Diamagnetism and the Landau bound combined

(a) A particle in the plane has H = Π² + V, where Π = p − A and ħ = 2m = 1. The field curl A is B = r²/2 + 2, and V = r⁶/2. Enclose its lowest energy E₀ over all angular momenta.
(b) As in (a), with V = r⁶.

Bounds are rounded outwards (lower ones down, upper ones up). Gaps and percentages come from the rounded numbers as printed.

(a) As [Π₁, Π₂] = iB, Π² − B is a square. By the diamagnetic inequality also Π² ≥ div W − W² for any radial field W, with div W = W′ + W/r. Mixing them in shares θ and 1 − θ gives H ≥ U = V + θB + (1 − θ)(div W − W²).

θ = 1 has U = r⁶/2 + r²/2 + 2, and so E₀ ≥ 2.

θ = 0 with W = 3r³/8 + 17r/16 has
  U = r⁶/2 + (−9r⁶/64 − 51r⁴/64 + 95r²/256 + 17/8) = 23r⁶/64 − 51r⁴/64 + 95r²/256 + 17/8
  U − 2 = 23r⁶/64 − 51r⁴/64 + 95r²/256 + 1/8 = (r² − 5/4)²(23r²/64 + 2/25) + 69r⁴/3200 + 49r²/5120 ≥ 0
so E₀ ≥ 2.

θ = 2/3 with W = 3r³/5 + 8r/5 has
  U = r⁶/2 + (2/3)(r²/2 + 2) + (1/3)(−9r⁶/25 − 48r⁴/25 − 4r²/25 + 16/5) = 19r⁶/50 − 16r⁴/25 + 7r²/25 + 12/5
  U − 12/5 = 19r⁶/50 − 16r⁴/25 + 7r²/25 = (19/50)r²(r² − 16/19)² + r²/95 ≥ 0
so E₀ ≥ 12/5 = 2.4.

Upper bound. Take A azimuthal, of size r³/8 + r. Radial states see the potential 33r⁶/64 + r⁴/4 + r². Take ψ = (1 + r²)φ with φ = e^(−3r²/2), so that ψ′/φ = −3r³ − r. Averaging over the normalized φ², ⟨rⁿ⁺²⟩/⟨rⁿ⟩ = (n + 2)/6, so ⟨r²⟩ = 1/3, ⟨r⁴⟩ = 2/9, ⟨r⁶⟩ = 2/9, ⟨r⁸⟩ = 8/27 and ⟨r¹⁰⟩ = 40/81. Then
  norm = ⟨r⁴ + 2r² + 1⟩ = 2/9 + 2/3 + 1 = 17/9
  kinetic = ⟨9r⁶ + 6r⁴ + r²⟩ = 2 + 4/3 + 1/3 = 11/3
  potential = ⟨33r¹⁰/64 + 41r⁸/32 + 129r⁶/64 + 9r⁴/4 + r²⟩ = 55/216 + 41/108 + 43/96 + 1/2 + 1/3 = 1655/864
and E₀ ≤ (11/3 + 1655/864)/(17/9) = 4823/1632 < 2.956.

So 2.400 ≤ E₀ ≤ 2.956, a gap of 21% of ⟨Π²⟩ (2.59). Numerically (uncertified) E₀ ≈ 2.9441. On the same scale the lower bounds 2.000, 2.000 and 2.400 miss it by 36%, 36% and 21%, and the upper by 0.46%.

(b) θ = 1 has U = r⁶ + r²/2 + 2, and so E₀ ≥ 2.

θ = 0 with W = r³/2 + 5r/4 has
  U = r⁶ + (−r⁶/4 − 5r⁴/4 + 7r²/16 + 5/2) = 3r⁶/4 − 5r⁴/4 + 7r²/16 + 5/2
  U − 12/5 = 3r⁶/4 − 5r⁴/4 + 7r²/16 + 1/10 = (3/4)r²(r² − 1)² + (1/4)(r² − 5/8)² + 3/1280 ≥ 0
so E₀ ≥ 12/5 = 2.4.

θ = 1/2 with W = 4r³/5 + 8r/5 has
  U = r⁶ + (1/2)(r²/2 + 2) + (1/2)(−16r⁶/25 − 64r⁴/25 + 16r²/25 + 16/5) = 17r⁶/25 − 32r⁴/25 + 57r²/100 + 13/5
  U − 64/25 = 17r⁶/25 − 32r⁴/25 + 57r²/100 + 1/25 = (r² − 1)²(17r²/25 + 7/400) + (1/16)(r² − 3/5)² ≥ 0
so E₀ ≥ 64/25 = 2.56.

Upper bound. Take A azimuthal, of size r³/8 + r. Radial states see the potential 65r⁶/64 + r⁴/4 + r². Take ψ = (1 + 3r²/4)φ with φ = e^(−3r²/2), so that ψ′/φ = −9r³/4 − 3r/2. Averaging over the normalized φ², ⟨rⁿ⁺²⟩/⟨rⁿ⟩ = (n + 2)/6, so ⟨r²⟩ = 1/3, ⟨r⁴⟩ = 2/9, ⟨r⁶⟩ = 2/9, ⟨r⁸⟩ = 8/27 and ⟨r¹⁰⟩ = 40/81. Then
  norm = ⟨9r⁴/16 + 3r²/2 + 1⟩ = 1/8 + 1/2 + 1 = 13/8
  kinetic = ⟨81r⁶/16 + 27r⁴/4 + 9r²/4⟩ = 9/8 + 3/2 + 3/4 = 27/8
  potential = ⟨585r¹⁰/1024 + 213r⁸/128 + 125r⁶/64 + 7r⁴/4 + r²⟩ = 325/1152 + 71/144 + 125/288 + 7/18 + 1/3 = 2225/1152
and E₀ ≤ (27/8 + 2225/1152)/(13/8) = 6113/1872 < 3.266.

So 2.560 ≤ E₀ ≤ 3.266, a gap of 26% of ⟨Π²⟩ (2.75). Numerically (uncertified) E₀ ≈ 3.2357. On the same scale the lower bounds 2.000, 2.400 and 2.560 miss it by 45%, 30% and 25%, and the upper by 1.1%.